A strict-correlation bound on the ground state of four electrons hopping on 10 sites of a square lattice

A finite lattice model has four spin-½ electrons, at most two per site. The sites are A (0,0), B (0,1), C (1,1), D (0,2), E (1,2), F (2,2), G (0,3), H (1,3), J (2,3), K (2,4):

  A
  B C
  D E F
  G H J
      K

The softened Coulomb pair energy 120/√(r² + 1) is rounded to w = 85, 69, 54, 49, 40, 38, 36, 32, 26 at squared distances r² = 1, 2, 4, 5, 8, 9, 10, 13, 20. A pair on one site has w = 120. A trap 17r² around E gives the rounded site energies v = A 85, B 34, C 17, D 17, E 0, F 17, G 34, H 17, J 34, K 85. With n_i counting the particles on site i, the Hamiltonian is Ĥ = T + Σ v_i n_i + W, where W is the total repulsion and T hops with amplitude −t = −20 along the bonds AB, BC, BD, CE, DE, DG, EF, EH, FJ, GH, HJ, JK. E₀ is its lowest eigenvalue.

Bounds are rounded outwards (lower ones down, upper ones up). Gaps come from the printed numbers.

The pair energies are
    A   B   C   D   E   F   G   H   J   K
A 120  85  69  54  49  40  38  36  32  26
B     120  85  85  69  49  54  49  40  32
C         120  69  85  69  49  54  49  36
D             120  85  54  85  69  49  40
E                 120  85  69  85  69  49
F                     120  49  69  85  54
G                         120  85  54  49
H                             120  85  69
J                                 120  85
K                                     120

Upper bounds. Without hopping, a best configuration (list of occupied sites) is BCGJ, with repulsion 85 + 54 + 40 + 49 + 49 + 54 = 331 and site energy 119, so E₀ ≤ 450. A trial vector from diagonalizing 2025 states of least |S_z| gives E₀ ≤ 315.10, with ⟨n⟩ = A 0.15, B 0.65, C 0.42, D 0.48, E 0.37, F 0.46, G 0.24, H 0.45, J 0.65, K 0.13. Gaps are relative to the 134.90 that hopping gains.

Lower bounds. For any potential u, Ĥ = (T + Σ (v_i + u_i) n_i) + (W − Σ u_i n_i). The first part describes free fermions, and is at least the sum of its lowest filled levels, which are rounded down here. The second is classical, and is at least its minimum over the 615 configurations.
1. Take u = 0. The filled levels sum to −2·40.12 − 2·5.69 = −91.62. The classical minimum is 256, at AFGK. So E₀ ≥ 164.38 (gap 112%).
2. Take u = −v, which leaves bare hopping. The filled levels sum to −2·54.65 − 2·34.65 = −178.60. The classical minimum is 331 + 119 = 450, at BCGJ (tied with BFGJ). So E₀ ≥ 271.40 (gap 32%).
3. Take the mean field of the trial occupations, Σ_{j≠i} w_ij ⟨n_j⟩ + 60⟨n_i⟩, rounded and shifted: u = (0, 36, 55, 61, 91, 52, 39, 63, 36, 3). The filled levels sum to 2·23.10 + 2·38.90 = 124.00. The classical minimum is 311 − 166 = 145, at AEGJ. So E₀ ≥ 269.00 (gap 34%).
4. Maximize over u, which is Kohn–Sham theory with the strictly correlated functional, and round: u = (0, 53, 62, 66, 90, 61, 31, 66, 52, 4). The filled levels sum to 2·27.50 + 2·49.76 = 154.52. The classical minimum is 322 − 193 = 129, at ADFH (tied with BCHJ, BDFH, BEGJ, CDFH, CDFK and CDHJ). So E₀ ≥ 283.52 (gap 23%).

Before u is rounded, mixtures of the free ground states and of the classical minima share one density, A 0.17, B 0.60, C 0.36, D 0.50, E 0.38, F 0.40, G 0.38, H 0.49, J 0.60, K 0.13 (uncertified; rounding makes them total 4.01). The determinant of the filled levels is itself a trial state, with energy at most 328.9. The gap of 31.58 has two sources: the trial vector lies 8.01 above step 4's sum of levels and 23.57 above its classical minimum. Eight of the vector's likeliest configurations are
configuration | repulsion W | Σu | W − Σu above its minimum | probability
BDFJ | 85 + 49 + 40 + 54 + 49 + 85 = 362 | 232 | 1 | 0.033
BDFH | 85 + 49 + 49 + 54 + 69 + 69 = 375 | 246 | 0 | 0.029
BCHJ | 85 + 49 + 40 + 54 + 49 + 85 = 362 | 233 | 0 | 0.028
BDHJ | 85 + 49 + 40 + 69 + 49 + 85 = 377 | 237 | 11 | 0.028
CDHJ | 69 + 54 + 49 + 69 + 49 + 85 = 375 | 246 | 0 | 0.026
CDFJ | 69 + 69 + 49 + 54 + 49 + 85 = 375 | 241 | 5 | 0.022
CDFH | 69 + 69 + 54 + 54 + 69 + 69 = 384 | 255 | 0 | 0.021
BCFH | 85 + 49 + 49 + 69 + 54 + 69 = 375 | 242 | 4 | 0.020

Changing the hopping, with u optimized anew and each gap relative to that hopping's gain:
t | E₀ ≥, with u = 0 | E₀ ≥, best u | E₀ ≤ | gap
2 | 287.2 | 436.64 | 446.17 | 249%
5 | 274.8 | 412.45 | 430.93 | 97%
15 | 204.7 | 327.28 | 356.86 | 32%
20 | 164.3 | 283.52 | 315.10 | 23%
50 | −92.4 | 17.60 | 53.60 | 9.1%
200 | −1422.9 | −1320.85 | −1281.37 | 2.3%